A waveguide of width 4 with two bulges

x | 0 | 1 | 7 | 10 | 13 | 15 | 21 | 27 | 29
ceiling | 4 | 5 | 1 | 2 | 5 | 7 | 6 | 4 | 1
floor | 0 | 0 | −1 | −3 | −2 | −1 | 0 | −1 | −3

Two hard walls run straight between these heights, and level beyond them. Bound the eigenvalues λₙ of −∇² below the continuum.

Bounds are rounded outwards (lower ones down, upper ones up), and all levels with the potential V are rounded down. Gaps and percentages come from the printed numbers.

The continuum's edge is π²/16 = 0.6168503. A cross-section of width w costs at least V = π²/w², so the lowest level of −f″ + Vf is a lower bound. Trial states f(x) times the local transverse ground state instead see W = V + (π²(a² + ab + b²)/3 + (a − b)²/4)/w², where a and b are the floor's and ceiling's slopes. So every level of −f″ + Wf is an upper bound (Born–Huang).

x | w | a, b | Ww²
0 to 1 | 4 to 5 | 0, 1 | 4π²/3 + 1/4 = 13.41
1 to 7 | 5 to 2 | −1/6, −2/3 | 43π²/36 + 1/16 = 11.85
7 to 10 | 2 to 5 | −2/3, 1/3 | 10π²/9 + 1/4 = 11.22
10 to 13 | 5 to 7 | 1/3, 1 | 40π²/27 + 1/9 = 14.73
13 to 15 | 7 to 8 | 1/2, 1 | 19π²/12 + 1/16 = 15.69
15 to 21 | 8 to 6 | 1/6, −1/6 | 109π²/108 + 1/36 = 9.989
21 to 27 | 6 to 5 | −1/6, −1/3 | 115π²/108 + 1/144 = 10.52
27 to 29 | 5 to 4 | −1, −3/2 | 31π²/12 + 1/16 = 25.56

At the energy edge − κ², the solution that decays on the left starts with f′/f = κ. By Sturm, a level lies lower exactly if f has a node or ends with f′/f < −κ. In unit steps, integrate with each step's least V at κ = 0.63, and with its largest W at κ = 0.58. The integration carries unrounded values.

to x | w there | least V | f′/f | largest W | f′/f
1 | 5 | 0.395 | 0.498 | 0.838 | 0.706
2 | 9/2 | 0.395 | 0.451 | 0.585 | 0.599
3 | 4 | 0.487 | 0.493 | 0.741 | 0.657
4 | 7/2 | 0.617 | 0.588 | 0.967 | 0.793
5 | 3 | 0.806 | 0.723 | 1.317 | 0.986
6 | 5/2 | 1.097 | 0.900 | 1.896 | 1.246
7 | 2 | 1.579 | 1.137 | 2.963 | 1.621
8 | 3 | 1.097 | 0.965 | 2.804 | 1.590
9 | 4 | 0.617 | 0.710 | 1.246 | 1.050
10 | 5 | 0.395 | 0.524 | 0.701 | 0.738
11 | 17/3 | 0.307 | 0.403 | 0.589 | 0.610
12 | 19/3 | 0.246 | 0.307 | 0.459 | 0.494
13 | 7 | 0.201 | 0.220 | 0.367 | 0.391
14 | 15/2 | 0.175 | 0.143 | 0.320 | 0.310
15 | 8 | 0.154 | 0.066 | 0.279 | 0.236
16 | 23/3 | 0.154 | −0.001 | 0.170 | 0.097
17 | 22/3 | 0.168 | −0.054 | 0.186 | −0.001
18 | 7 | 0.184 | −0.096 | 0.204 | −0.079
19 | 20/3 | 0.201 | −0.127 | 0.225 | −0.148
20 | 19/3 | 0.222 | −0.143 | 0.249 | −0.211
21 | 6 | 0.246 | −0.137 | 0.277 | −0.272
22 | 35/6 | 0.274 | −0.097 | 0.309 | −0.334
23 | 17/3 | 0.290 | −0.031 | 0.327 | −0.428
24 | 11/2 | 0.307 | 0.056 | 0.348 | −0.623
25 | 16/3 | 0.326 | 0.150 | 0.370 | −1.356
26 | 31/6 | 0.347 | 0.238 | 0.394 | node
27 | 5 | 0.370 | 0.310 | 0.421 | –
28 | 9/2 | 0.395 | 0.368 | 1.262 | –
29 | 4 | 0.487 | 0.459 | 1.597 | –

The first ends above −0.63 with no node, so no level is below 0.2199. The second has a node, so λ₁ ≤ 0.2805. These and finer steps give these levels, where with V only the first is a bound:

step | levels with V | with W
1 | 0.2253, 0.3443, 0.4517, 0.5725, 0.5810 | 0.2788, 0.4261, 0.5761
1/4 | 0.2336, 0.3555, 0.4668, 0.5915, 0.6053 | 0.2689, 0.4131, 0.5552
1/32 | 0.2361, 0.3589, 0.4715, 0.5970, 0.61130 | 0.2662, 0.4095, 0.5494

Cutting off a lead 1.5 widths down with a Robin wall of coefficient κ leaves a tail that costs at least its threshold minus κ². So λₙ is at least the smaller of that and the cut region's n-th level, which finite elements bound by Lehmann–Goerisch. The same functions, with tails that decay at the rate κ, give upper bounds. Binding is the edge minus the upper bound.

n | κ | lower | upper | binding/edge | gap/binding
1 | 0.5971 | 0.260178 | 0.260179 | 57.8% | 0.00028%
2 | 0.4683 | 0.397449 | 0.397450 | 35.6% | 0.00046%
3 | 0.3139 | 0.518266 | 0.518267 | 16.0% | 0.0010%

Neumann cuts at x = 0 and 29 leave level 4 at or above 0.6451, so exactly three levels lie below the edge. Of the binding energies of the first three, in steps of 1/32, V gives 107%, 118% and 147%, and W gives 98%, 95% and 68%. The stepped V also has two spurious levels.